⁴⁵Ti in the f7/2–p3/2–p1/2–f5/2 shell model with a Gaussian force

⁴⁵Ti is modelled as two protons and three neutrons outside an inert ⁴⁰Ca core, in the finite basis of the orbits 0f7/2, 1p3/2, 1p1/2 and 0f5/2 at ε = 0, 2.1, 4 and 6.5 MeV. They interact only through the force v exp(−r₁₂²/(0.6 b)²), for oscillator orbitals of length b, with v = −72, −48, 24 and 120 MeV in triplet-even, singlet-even, triplet-odd and singlet-odd states. Bound the ground-state energy E, the lowest of 21,691 levels.

Bounds are rounded outwards (lower ones down, upper ones up). Gaps come from the printed numbers, and each set of other percentages is rounded to sum to 100%, counting any unlisted rest.

Some diagonal elements of the interaction V, in MeV:
f7/2–f7/2, J = 0…7: −1.25, −0.13, −0.25, −0.30, −0.12, −0.52, −0.06, −1.36
f7/2–p3/2, J = 2…5: 0.03, −0.53, 0.03, −1.27 (T = 0) and −0.49, 0.07, −0.15, 0.13 (T = 1)
p3/2–p3/2, J = 0…3: −0.98, −0.49, −0.16, −1.24
Between J = 0 pairs in f7/2, p3/2, p1/2, f5/2, V ≈ [−1.25, −0.50, −0.39, −1.40; −0.50, −0.98, −0.81, −0.47; −0.39, −0.81, −0.41, −0.29; −1.40, −0.47, −0.29, −0.84].

Average over all determinants of protons (f7/2)², neutrons (f7/2)³. Pair counts times means of the unrounded V, isospin 0 then 1, are 3.375·(−0.795) + 6.625·(−0.154) for f7/2–f7/2. With Σε = 0, this centroid gives E ≤ −3.70.

H is the sum over 10 pairs of V + (ε₁ + ε₂)/4, whose lowest eigenvalues, with their (J, T), are at least −3.174 (1, 0), −2.062 (0, 1), −1.596 (3, 0) and −1.360 (7, 0). So E ≥ 10·(−3.174) ≥ −31.74. By Sasaki's bound one pair state holds at most (5 − 1)/2 = 2 pairs, so filling the multiplets gives E ≥ 6·(−3.174) + 4·(−2.062) ≥ −27.30.

Minimizing ⟨H⟩ over two-body density matrices that obey necessary conditions gives a lower bound. Coupled to good angular momentum, the matrix has 195 entries, with ⟨T²⟩ ≥ 3/4. D, Q and G require ⟨O†O⟩ ≥ 0 for O = aa, a†a† and a†a, and T1 and T2 require ⟨O†O + OO†⟩ ≥ 0 for a†a†a† and a†a†a, in blocks labelled by the rank and isospin of O. Where a row's optimum clearly violates a block not yet imposed, one is named.
conditions | blocks, largest size | E ≥ | gap | violated eigenvalue | time
D | 14, 8 | −25.06 | 387% | G(1, 0): −0.52 | 50 ms
DQ | 28, 8 | −25.06 | 387% | G(1, 0): −0.52 | 0.1 s
DG | 30, 13 | −10.93 | 65% | T2(3/2, 1/2): −0.025 | 0.2 s
DQG | 44, 13 | −10.93 | 65% | T2(3/2, 1/2): −0.025 | 0.3 s
+T1 | 63, 61 | −10.93 | 65% | T2(3/2, 1/2): −0.025 | 2 s
+T2 | 84, 183 | −9.92 | 42% | – | 34 s
From above, Hartree–Fock (0.3 s) gives −6.16 and diagonalization (21,691 states, 2 s) gives −8.09. So −9.92 ≤ E ≤ −8.09 MeV, with the lower bound from the +T2 row, whose own certificate isn't printed. Gaps to that upper bound are shares of 4.39 MeV, the trial state's gain below the centroid.

In the trial state, the DQG certificate's squares make up its gap of 2.84 MeV (G 65%, D 35%). Of its 16 G blocks, these matter most. Listed, from unrounded values, are the lowest eigenvalue at the DQ optimum, the MeV lost if the block is dropped, its squares' value in the trial state, and the main transitions in its leading square.
block | eigenvalue | loss | value | transitions
(1, 0) | −0.52 | 1.3 | 0.29 | 38% f5/2→f7/2, 36% f5/2→f5/2, 11% p1/2→p3/2
(1, 1) | −0.03 | 0.62 | 0.47 | 49% f5/2→f7/2, 12% p1/2→p3/2, 11% f7/2→f7/2
(3, 0) | −0.50 | 0.57 | 0.49 | 36% f5/2→f5/2, 20% f5/2→f7/2, 17% f7/2→f7/2
(5, 0) | −0.44 | 0.38 | 0.27 | 56% f5/2→f7/2, 25% f7/2→f7/2, 14% f5/2→f5/2
(2, 1) | −0.04 | 0.080 | 0.13 | 24% p3/2→f7/2, 19% f5/2→f7/2, 16% p1/2→p3/2
(2, 0) | −0.33 | 0.078 | 0.11 | 35% f5/2→p1/2, 21% p3/2→f7/2, 19% p1/2→f5/2
(4, 0) | −0.31 | 0.022 | 0.07 | 61% f5/2→p3/2, 14% p3/2→f5/2, 13% p1/2→f7/2

The orbits' occupations (uncertified), and the number of pairs in the fullest J = 0 isotriplet, with I the total spin:
optimum | f7/2 | p3/2 | p1/2 | f5/2 | pairs | ⟨I²⟩
DQ | 3.21 | 0.71 | 0.27 | 0.81 | 6.00 | −173.7
DQG | 4.06 | 0.51 | 0.14 | 0.29 | 1.91 | 1.7
+T1 | 4.06 | 0.51 | 0.14 | 0.29 | 1.91 | 1.7
+T2 | 4.28 | 0.37 | 0.09 | 0.26 | 1.72 | 2.6
Hartree–Fock | 4.51 | 0.35 | 0.06 | 0.08 | 0.59 | 32.2
diagonalization | 4.54 | 0.22 | 0.05 | 0.19 | 1.47 | 15.8

The lowest level of each of these spins, with the same H, has these two lower bounds and upper bound:
I | DQG | +T2 | E ≤
1/2 | −10.93 | −9.91 | −5.82
3/2 | −10.92 | −9.92 | −7.38
5/2 | −10.87 | −9.88 | −7.56
7/2 | −10.79 | −9.80 | −8.09
9/2 | −10.67 | −9.67 | −6.92
11/2 | −10.52 | −9.49 | −7.20
13/2 | −10.33 | −9.26 | −6.44
These figures can't order I = 1/2, 3/2, 5/2, 9/2, 11/2 or 13/2 against I = 7/2.